Forces and potentials from energy bounds for ¹Σ⁺ and ³Σ⁺ in NHe⁷⁺ at R = 0.6 bohr

Two electrons move in the continuum around fixed nuclei: N and He are a distance R apart, where R = 0.6. In atomic units Ĥ = h₁ + h₂ + 1/r₁₂, with h = −∇²/2 − 7/r_N − 2/r_He. Energies omit the nuclear repulsion, 14/0.6 ≈ 23.333. The point group is C∞v, of whose rotations about the z axis only multiples of 45° are used to sort the states. In each of the sectors ¹Σ⁺ (totally symmetric) and ³Σ⁺, the levels are E₀ ≤ E₁ ≤ …, with each multiplet counted once. What does an enclosure of E₀ prove about the exact state?

Bounds are rounded outwards (lower ones and ρ down, upper ones up), and the factor 2λ + 2c − s is rounded up. Relative widths come from the printed numbers.

Certified lower bounds on the levels of h include −27.869 (1σ), −11.075 (2σ), −8.019 (3σ) and −4.889 (4σ). Their sums bound the levels of Ĥ, as the repulsion is positive. Bazley's projection, 1/r₁₂ ≥ (Q r₁₂ Q)⁻¹ with Q spanned by the pairs of 28 orbitals, restores part of it:

sector | some low configurations without repulsion | Bazley's E₀ ≥ | Bazley's E₁ ≥
¹Σ⁺ | (1σ)² −55.738, 1σ 2σ −38.944, 1σ 3σ −35.888 | −51.821 | −37.071
³Σ⁺ | 1σ 2σ −38.944, 1σ 3σ −35.888, 1σ 4σ −32.758 | −37.335 | −34.483

A normalized ψ of K correlated Gaussians has λ = ⟨Ĥ⟩ and r = (Ĥ − λ)ψ. Even with half its kinetic energy, h is certified to stay above −54. So with T the electrons' kinetic energy and any s > 0, Ĥ + c ≥ (T + s)/2 for c = 108 + s/2. Given ρ ≤ E₁ and μ ≥ ⟨r|(Ĥ + c)⁻¹|r⟩, the weighted Temple inequality bounds λ − E₀ by ε = μ(ρ + c)/(ρ − λ). Where Bazley's bound on E₀ is closer, ε is the distance to that. The part χ of ψ orthogonal to the exact state lies above ρ and has ⟨χ|Ĥ − E₀|χ⟩ ≤ ε, so ‖χ‖² ≤ b = ε/(ρ − λ) and ⟨χ|T|χ⟩ ≤ τ = 2ε + (2λ + 2c − s)b. By hydrogen's inequality ⟨χ|1/r|χ⟩ ≤ ‖χ‖‖∇χ‖, its 1/r₁₂ is at most √(bτ), and its Σ1/r over both electrons twice that. For an operator A ≥ 0, √⟨A⟩ obeys the triangle inequality, so the exact mean lies between the two values (√⟨ψ|A|ψ⟩ ± √⟨χ|A|χ⟩)², once the larger is divided by 1 − b. Each step is rounded outwards, with μ covering the rounding of λ, and each ± has one more unit in its last digit for the rounding of the root before it.

¹Σ⁺ has ρ = −37.08, s = 20 and c = 118. Some smaller bases give:

K | λ | μ | ε | b | τ | √(T in ψ) ± √τ | exact T
16 | −51.5216 | 0.0133 | 0.0746 | 0.00517 | 0.734 | 6.680 ± 0.858 | [33, 58]
32 | −51.52667 | 0.00115 | 0.00645 | 0.000447 | 0.0634 | 6.680 ± 0.253 | [41.3, 48.1]
64 | −51.527083 | 7.33×10⁻⁵ | 0.000411 | 2.85×10⁻⁵ | 0.00405 | 6.6796 ± 0.0638 | [43.7, 45.5]

At K = 128 (13 s), λ = −51.5271075 and μ = 6.34×10⁻⁶. Rounding up, ε = 0.0000356, b = 0.0000356/14.4471075 = 2.47×10⁻⁶, τ = 2·0.0000356 + 112.95·2.47×10⁻⁶ = 0.000351 and √(bτ) = 2.95×10⁻⁵.

A | mean in ψ | its root ± √(bound in χ) | exact mean | relative width
T | 44.61656 | 6.6796 ± 0.0189 | [44.36, 44.88] | 1.2%
1/r₁₂ | 4.049081 | 2.01223 ± 0.00545 | [4.027, 4.072] | 1.1%
Σ1/r_N | 13.333987 | 3.65157 ± 0.00770 | [13.27, 13.40] | 0.97%
Σ1/r_He | 3.427422 | 1.85133 ± 0.00770 | [3.398, 3.457] | 1.7%

³Σ⁺ has ρ = −34.49, s = 20 and c = 118. Some smaller bases give:

K | λ | μ | ε | b | τ | √(T in ψ) ± √τ | exact T
32 | −37.313 | 0.00838 | 0.022 | 0.00780 | 1.15 | 5.70 ± 1.09 | [21, 47]
64 | −37.3169 | 0.000684 | 0.0181 | 0.00641 | 0.943 | 5.696 ± 0.973 | [22, 45]
128 | −37.31714 | 6.31×10⁻⁵ | 0.00187 | 0.000662 | 0.0974 | 5.696 ± 0.314 | [28.9, 36.2]

At K = 256 (43 s), λ = −37.317168 and μ = 1.48×10⁻⁵. Rounding up, ε = 0.000438, b = 0.000438/2.827168 = 0.000155, τ = 2·0.000438 + 141.37·0.000155 = 0.0228 and √(bτ) = 0.00188.

A | mean in ψ | its root ± √(bound in χ) | exact mean | relative width
T | 32.4481 | 5.696 ± 0.152 | [30.7, 34.3] | 11%
1/r₁₂ | 1.58200 | 1.2578 ± 0.0435 | [1.47, 1.70] | 15%
Σ1/r_N | 8.86298 | 2.9771 ± 0.0615 | [8.50, 9.24] | 8.3%
Σ1/r_He | 4.65322 | 2.1571 ± 0.0615 | [4.39, 4.93] | 12%

The total energy E is E₀ ∈ [λ − ε, λ] plus the centres' own [23.3333, 23.3334]. The virial theorem gives the force on a uniform stretch, −R dE/dR = E + ⟨T⟩:

state | E | E + ⟨T⟩ | dE/dR | the frame tends to
¹Σ⁺ | [−28.1939, −28.1937] | [16.1661, 16.6863] | [−27.82, −26.94] | expand
³Σ⁺ | [−13.9844, −13.9837] | [16.7156, 20.3163] | [−33.9, −27.8] | expand

The exact means are ordered as follows.
T: ³Σ⁺ < ¹Σ⁺
1/r₁₂: ³Σ⁺ < ¹Σ⁺
Σ1/r_N: ³Σ⁺ < ¹Σ⁺
Σ1/r_He: ¹Σ⁺ < ³Σ⁺